Rotating before bounding: the Ising model in a tilted field on an open chain of three sites

Each site has a spin ½ with Pauli matrices X, Y, Z, and a string is a product of these. Enclose the lowest eigenvalue E₀ of
  (a) H = −Z₁Z₂ − Z₂Z₃ − 3X₁ − 3X₂ − 3X₃ − Z₁ − Z₂ − Z₃
  (b) H = −2Z₁Z₂ − 2Z₂Z₃ − 2X₁ − 5X₂ − 2X₃ − Z₁ − 2Z₂ − Z₃
  (c) H = −2Z₁Z₂ − 2Z₂Z₃ − 5X₁ − 5X₂ − 5X₃ − Z₁ − Z₂ − Z₃

Bounds, including intermediate ones, are rounded outwards (lower ones down, upper ones up). Percentages come from the rounded numbers as printed.

(a) A sum Σ aP of mutually anticommuting strings squares to Σ a², so it is at least −√(Σ a²). Splitting the terms into such groups,
  −3X₁ − Z₁ ≥ −√(9 + 1) = −√10
  −3X₂ − Z₂ ≥ −√(9 + 1) = −√10
  −3X₃ − Z₃ ≥ −√(9 + 1) = −√10
  −Z₁Z₂ − Z₂Z₃ ≥ −2 (term by term)
and E₀ ≥ −2 − 3√10 ≥ −11.4869.

A unitary U = exp(iθG/2) keeps the spectrum but changes this bound, so G and θ can be chosen to improve it. A string P that anticommutes with G becomes U†PU = cP + i·sPG, where c = cos θ and s = sin θ. G = Y₁ with c = 0.96, s = 0.28 sends
  −Z₁Z₂ → −0.96Z₁Z₂ − 0.28X₁Z₂, −3X₁ → −2.88X₁ + 0.84Z₁, −Z₁ → −0.96Z₁ − 0.28X₁
and gives H′ = −0.96Z₁Z₂ − 0.28X₁Z₂ − Z₂Z₃ − 3.16X₁ − 0.12Z₁ − 3X₂ − 3X₃ − Z₂ − Z₃.
G = Y₃ with c = 0.96, s = 0.28 sends
  −Z₂Z₃ → −0.96Z₂Z₃ − 0.28Z₂X₃, −3X₃ → −2.88X₃ + 0.84Z₃, −Z₃ → −0.96Z₃ − 0.28X₃
and gives H″ = −0.96Z₁Z₂ − 0.28X₁Z₂ − 0.96Z₂Z₃ − 0.28Z₂X₃ − 3.16X₁ − 0.12Z₁ − 3X₂ − 3.16X₃ − 0.12Z₃ − Z₂.

Grouping again,
  −3.16X₁ − 0.96Z₁Z₂ ≥ −3.303
  −0.12Z₁ − 0.28X₁Z₂ ≥ −0.305
  −3X₂ − Z₂ ≥ −3.163
  −3.16X₃ − 0.96Z₂Z₃ ≥ −3.303
  −0.28Z₂X₃ − 0.12Z₃ ≥ −0.305
so E₀ ≥ −10.379.

For an upper bound, use the original H and take these blocks side by side (unnormalized, with Z = 1 on ↑):
  7|↑↑⟩ + 4|↑↓⟩ + 4|↓↑⟩ + 3|↓↓⟩ on sites 1 and 2, with ⟨X₁⟩ = ⟨X₂⟩ = 8/9, ⟨Z₁⟩ = ⟨Z₂⟩ = 4/9, ⟨Z₁Z₂⟩ = 13/45
  3|↑⟩ + 2|↓⟩ on site 3, with ⟨X₃⟩ = 12/13, ⟨Z₃⟩ = 5/13
A term's mean is the product of its parts' means in the blocks. This gives ⟨H⟩ = −13/45 − (4/9)·(5/13) − 3·(8/9) − 3·(8/9) − 3·(12/13) − 4/9 − 4/9 − 5/13 = −1918/195 ≤ −9.8358.

Hence −10.379 ≤ E₀ ≤ −9.8358, a gap of 5.5% of the trial energy's depth below the spectrum's mean (at 0). Numerically (uncertified) E₀ ≈ −9.9006, so the lower bound has 88% of the slack.

(b) Grouping the terms,
  −2X₁ − 2Z₁Z₂ ≥ −√(4 + 4) = −2√2
  −5X₂ − 2Z₂ ≥ −√(25 + 4) = −√29
  −2X₃ − 2Z₂Z₃ ≥ −√(4 + 4) = −2√2
  −Z₁ − Z₃ ≥ −2 (term by term)
and E₀ ≥ −2 − 4√2 − √29 ≥ −13.0421.

G = Y₂ with c = 0.96, s = 0.28 sends
  −2Z₁Z₂ → −1.92Z₁Z₂ − 0.56Z₁X₂, −2Z₂Z₃ → −1.92Z₂Z₃ − 0.56X₂Z₃, −5X₂ → −4.8X₂ + 1.4Z₂, −2Z₂ → −1.92Z₂ − 0.56X₂
and gives H′ = −1.92Z₁Z₂ − 0.56Z₁X₂ − 1.92Z₂Z₃ − 0.56X₂Z₃ − 2X₁ − 5.36X₂ − 0.52Z₂ − 2X₃ − Z₁ − Z₃.

Grouping again,
  −2X₁ − Z₁ ≥ −2.237
  −5.36X₂ − 1.92Z₁Z₂ ≥ −5.694
  −0.56Z₁X₂ − 0.52Z₂ ≥ −0.765
  −2X₃ − 0.56X₂Z₃ − 1.92Z₂Z₃ ≥ −2.829
  −Z₃ ≥ −1
so E₀ ≥ −12.525.

For an upper bound, use the original H and take these blocks side by side:
  5|↑↑⟩ + 2|↑↓⟩ + 2|↓↑⟩ + |↓↓⟩ on sites 1 and 2, with ⟨X₁⟩ = ⟨Z₁⟩ = ⟨X₂⟩ = ⟨Z₂⟩ = 12/17, ⟨Z₁Z₂⟩ = 9/17
  3|↑⟩ + |↓⟩ on site 3, with ⟨X₃⟩ = 3/5, ⟨Z₃⟩ = 4/5
This gives ⟨H⟩ = −2·(9/17) − 2·(12/17)·(4/5) − 2·(12/17) − 5·(12/17) − 2·(3/5) − 12/17 − 2·(12/17) − 4/5 = −956/85 ≤ −11.2470.

Hence −12.525 ≤ E₀ ≤ −11.2470, a gap of 11% of the trial energy's depth below the spectrum's mean (at 0). Numerically E₀ ≈ −11.3333, so the lower bound has 93% of the slack.

(c) Grouping the terms,
  −5X₁ − Z₁ ≥ −√(25 + 1) = −√26
  −5X₂ − 2Z₁Z₂ ≥ −√(25 + 4) = −√29
  −5X₃ − 2Z₂Z₃ ≥ −√(25 + 4) = −√29
  −Z₂ − Z₃ ≥ −2 (term by term)
and E₀ ≥ −2 − √26 − 2√29 ≥ −17.8694.

G = Y₁Z₂ with c = 0.96, s = 0.28 sends
  −2Z₁Z₂ → −1.92Z₁Z₂ − 0.56X₁, −5X₁ → −4.8X₁ + 1.4Z₁Z₂, −5X₂ → −4.8X₂ − 1.4Y₁Y₂, −Z₁ → −0.96Z₁ − 0.28X₁Z₂
and gives H′ = −0.52Z₁Z₂ − 5.36X₁ − 2Z₂Z₃ − 4.8X₂ − 1.4Y₁Y₂ − 5X₃ − 0.96Z₁ − 0.28X₁Z₂ − Z₂ − Z₃.
G = Z₂Y₃ with c = 0.96, s = 0.28 sends
  −2Z₂Z₃ → −1.92Z₂Z₃ − 0.56X₃, −4.8X₂ → −4.608X₂ − 1.344Y₂Y₃, −1.4Y₁Y₂ → −1.344Y₁Y₂ + 0.392Y₁X₂Y₃, −5X₃ → −4.8X₃ + 1.4Z₂Z₃, −Z₃ → −0.96Z₃ − 0.28Z₂X₃
and gives H″ = −0.52Z₁Z₂ − 5.36X₁ − 0.52Z₂Z₃ − 5.36X₃ − 4.608X₂ − 1.344Y₂Y₃ − 1.344Y₁Y₂ + 0.392Y₁X₂Y₃ − 0.96Z₁ − 0.28X₁Z₂ − Z₂ − 0.96Z₃ − 0.28Z₂X₃.

Grouping again,
  −5.36X₁ − 0.96Z₁ − 1.344Y₁Y₂ ≥ −5.609
  −4.608X₂ − Z₂ ≥ −4.716
  −0.28X₁Z₂ − 0.52Z₁Z₂ ≥ −0.591
  −5.36X₃ − 0.96Z₃ + 0.392Y₁X₂Y₃ − 1.344Y₂Y₃ ≥ −5.623
  −0.28Z₂X₃ − 0.52Z₂Z₃ ≥ −0.591
so E₀ ≥ −17.13.

For an upper bound, use the original H and take the state:
  4|↑↑↑⟩ + 3|↑↑↓⟩ + 2|↑↓↑⟩ + 2|↑↓↓⟩ + 3|↓↑↑⟩ + 2|↓↑↓⟩ + 2|↓↓↑⟩ + 2|↓↓↓⟩ on sites 1, 2 and 3, with ⟨X₁⟩ = ⟨X₃⟩ = 26/27, ⟨Z₁⟩ = ⟨Z₃⟩ = ⟨Z₁Z₂⟩ = ⟨Z₂Z₃⟩ = 2/9, ⟨X₂⟩ = 8/9, ⟨Z₂⟩ = 11/27
This gives ⟨H⟩ = −2·(2/9) − 2·(2/9) − 5·(26/27) − 5·(8/9) − 5·(26/27) − 2/9 − 11/27 − 2/9 = −427/27 ≤ −15.8148.

Hence −17.13 ≤ E₀ ≤ −15.8148, a gap of 8.3% of the trial energy's depth below the spectrum's mean (at 0). Numerically E₀ ≈ −15.9060, so the lower bound has 93% of the slack.